One proton and nine neutrons in the 0g9/2 shell with a Gaussian force: bounds on the lowest T = 4 level

One proton and nine neutrons occupy one j = 9/2 orbit, a finite basis of 20 states, as in the simplest model of ⁹⁰Nb on a ⁸⁰Zr core. In MeV,
H = −2 n₀ − 1.53 n₁ − 1.62 n₂ − 1.55 n₃ − 1.08 n₄ − 1.57 n₅ − 0.67 n₆ − 1.79 n₇ − 0.34 n₈ − 3.09 n₉,
where n_J counts the pairs of angular momentum J = 0, …, 9 (isospin 1 for even J, 0 for odd). The pair energies come, scaled and rounded, from an attraction ∝ exp(−r²/μ²) that acts only in even partial waves, with μ = 2 in units of the oscillator length. Bound E, the lowest of the nine levels with isospin T = 4 and any total spin I.

Bounds are rounded outwards (lower ones down, upper ones up), and the certificate's collected terms down. Gaps and percentages come from the printed numbers.

⟨H⟩ depends only on the mean n_J ≥ 0, so minimizing it under any conditions that every state obeys bounds E from below. There are 10·9/2 = 45 pairs, so E ≥ 45·(−3.09) = −139.05. Written as a sum over pairs, T² fixes Y = n₀ + n₂ + n₄ + n₆ + n₈ at T(T + 1)/2 + 3·10·8/8 = 40. These sum rules give −95.45, at n₀ = 40 and n₉ = 5.

The square of the rank-k multipole operator (k = 1, …, 9) can't be negative. Recoupled into pairs, it is G_k = 10 + 2 Σ R_k(J) n_J ≥ 0, with R_k(J) = −10(−1)^J{9/2 9/2 J; 9/2 9/2 k} (a 6j symbol). The isovector one (k ≥ 1) is G′_k = 30 + 2 (Σ_(J even) − 3 Σ_(J odd)) R_k(J) n_J ≥ 0. The SO(5) quasi-spin Casimir gives n₀ = [(10 − v)(16 − v)/4 + t(t + 1) − 20]/10 at seniority v and reduced isospin t. State counting allows (v, t) = (2, 1) and (2, 0), with n₀ = 1 and 4/5, so 4/5 ≤ n₀ ≤ 1.

Of these 20 inequalities the minimum violates eleven. Each step imposes the violated one that raises the bound most. Only the closest runners-up are named, and bounds come from the unrounded minima.
1. G₉ = 10 − (92378 n₀ − 75582 n₁ + 50388 n₂ − 27132 n₃ + 11628 n₄ − 3876 n₅ + 969 n₆ − 171 n₇ + 19 n₈ − n₉)/46189 is −70.0 there. Imposing G₉ ≥ 0 gives E ≥ −58.59, at n₁ ≈ 0.0427, n₄ = 40 and n₉ ≈ 4.96. In its place, G₁ (which was −62) would give −60.18, G′₉ (which was −50) would give −71.48 and G₃ (which was −67) would give −74.90.
2. G₁ = 10 − (198 n₀ + 190 n₁ + 174 n₂ + 150 n₃ + 118 n₄ + 78 n₅ + 30 n₆ − 26 n₇ − 90 n₈ − 162 n₉)/99 is −29.6 there. Imposing G₁ ≥ 0 gives E ≥ −49.79, at n₂ ≈ 4.48, n₄ ≈ 20.27, n₈ ≈ 15.25 and n₉ = 5. In its place, G₈ (which was −25) would give −51.94, G₄ (which was −21) would give −55.51 and G′₁ (which was −42) would give −56.37.
3. G′₁ = 30 − (198 n₀ − 570 n₁ + 174 n₂ − 450 n₃ + 118 n₄ − 234 n₅ + 30 n₆ + 78 n₇ − 90 n₈ + 486 n₉)/99 is −12.7 there. Imposing G′₁ ≥ 0 gives E ≥ −48.09, at n₁ ≈ 0.8949, n₂ ≈ 6.874, n₄ ≈ 15.722, n₈ ≈ 17.404 and n₉ ≈ 4.105. In its place, G₈ (which was −9.3) would give −49.09.
4. G₈ = 10 + (4862 n₀ − 2210 n₁ − 884 n₂ + 2380 n₃ − 2108 n₄ + 1156 n₅ − 425 n₆ + 103 n₇ − 15 n₈ + n₉)/2431 is −7.05 there. Imposing G₈ ≥ 0 gives E ≥ −47.63, at n₀ ≈ 3.45, n₁ ≈ 0.895, n₄ ≈ 17.80, n₆ ≈ 3.23, n₈ ≈ 15.52 and n₉ ≈ 4.11. In its place, G₄ (which was −16) would give −47.72.
5. Imposing n₀ ≤ 1 gives E ≥ −47.49, at n₀ = 1, n₁ ≈ 0.8949, n₂ ≈ 6.694, n₄ ≈ 7.556, n₆ ≈ 12.152, n₈ ≈ 12.598 and n₉ ≈ 4.105. In its place, G₇ (which was −8.4) would give −47.53.
6. G₆ = 10 + (858 n₀ + 130 n₁ − 416 n₂ − 160 n₃ + 328 n₄ + 104 n₅ − 365 n₆ + 247 n₇ − 75 n₈ + 9 n₉)/429 is −0.90 there. Imposing G₆ ≥ 0 gives E ≥ −47.41, at n₀ = 1, n₁ ≈ 0.732, n₂ ≈ 6.42, n₃ ≈ 0.184, n₄ ≈ 8.13, n₆ ≈ 11.76, n₈ ≈ 12.69 and n₉ ≈ 4.08.
Now all 20 hold. For a certificate, subtract the conditions with rounded multipliers, collect terms, and give all 45 pairs the lowest coefficient:
H ≥ H − 0.596 G₉ − 0.05011 G₁ − 0.104 G′₁ − 0.4093 G₈ − 1.04 (1 − n₀) − 0.09157 G₆ − 2.202 (Y − 40)
≥ 72.4502 − 2.6636 n₀ − 2.6636 n₁ − 2.6634 n₂ − 2.6635 n₃ − 2.6634 n₄ − 2.0432 n₅ − 2.6634 n₆ − 1.7935 n₇ − 2.6634 n₈ − 2.6636 n₉
≥ 72.4502 − 45·2.6636 ≥ −47.42. The unrounded certificate, which isn't printed, proves the stronger −47.41.
Leaving out one group at a time, the linear program falls to −51.37 without the odd-rank G_k, to −48.26 without the G′_k, to −47.94 without the even-rank G_k and to −47.53 without seniority.

Trial states in this sector bound E from above. The best T = 4 vector in 10 determinants (20 ms), with n_J ≈ 0.80, 0.26, 4.74, 0.88, 7.87, 0.62, 11.33, 1.34, 15.26, 1.90, gives E ≤ −41.55. The best vector's excess of 5.87 MeV over −47.42 comes from the certificate's terms (multiplier times value in the unrounded state), led by 0.104·17.7 for G′₁ (31%), 0.596·2.00 for G₉ (20%), 0.8701·1.34 for n₇ (20%), 0.4093·1.96 for G₈ (14%) and 0.6204·0.618 for n₅ (7%).

For O of the form a†a†a† (T1) or a†a†a (T2), the three-body terms of O†O + OO† ≥ 0 cancel, which leaves 49 matrix conditions on the n_J, of size ≤ 10. Step 6 violates 22, above all T2 at rank 11/2 and isospin 1/2. That one implies −10 n₀ + 82 n₁ − 29 n₂ + 112 n₃ − 17 n₄ + 81 n₅ − 3 n₆ + 28 n₇ + 22 n₈ − 64 n₉ ≥ 0, where step 6 has −271, and this cut alone gives −44.84. With all 49, a minimum (uncertified) has n_J ≈ 1.00, 0.40, 5.87, 0.94, 7.78, 0.50, 10.61, 0.79, 14.74, 2.38.
conditions | E ≥ | gap | time
sum rules | −95.45 | 1960% | <1 ms
linear program | −47.41 | 213% | 3 ms
+ T1 | −44.93 | 123% | 40 ms
+ T2 | −43.64 | 76% | 0.1 s
Gaps to the upper bound are shares of the 2.75 MeV spread of the pair energies. So −43.64 ≤ E ≤ −41.55 MeV, with the lower bound from the T2 row, whose own certificate isn't printed.

Adding ⟨H⟩ ≤ −41.55 and extremizing each n_J encloses its mean in the true lowest state.
J | linear program | + T1, T2
0 | 0.80 to 1.00 | 0.80 to 1.00
1 | 0.00 to 2.16 | 0.02 to 1.13
2 | 2.50 to 7.29 | 3.62 to 6.08
3 | 0.00 to 2.76 | 0.12 to 1.70
4 | 5.64 to 11.61 | 6.96 to 10.14
5 | 0.00 to 3.31 | 0.21 to 2.16
6 | 8.33 to 15.47 | 10.08 to 13.88
7 | 0.00 to 4.51 | 0.37 to 2.70
8 | 10.66 to 18.44 | 12.89 to 16.48
9 | 0.49 to 5.00 | 1.07 to 2.65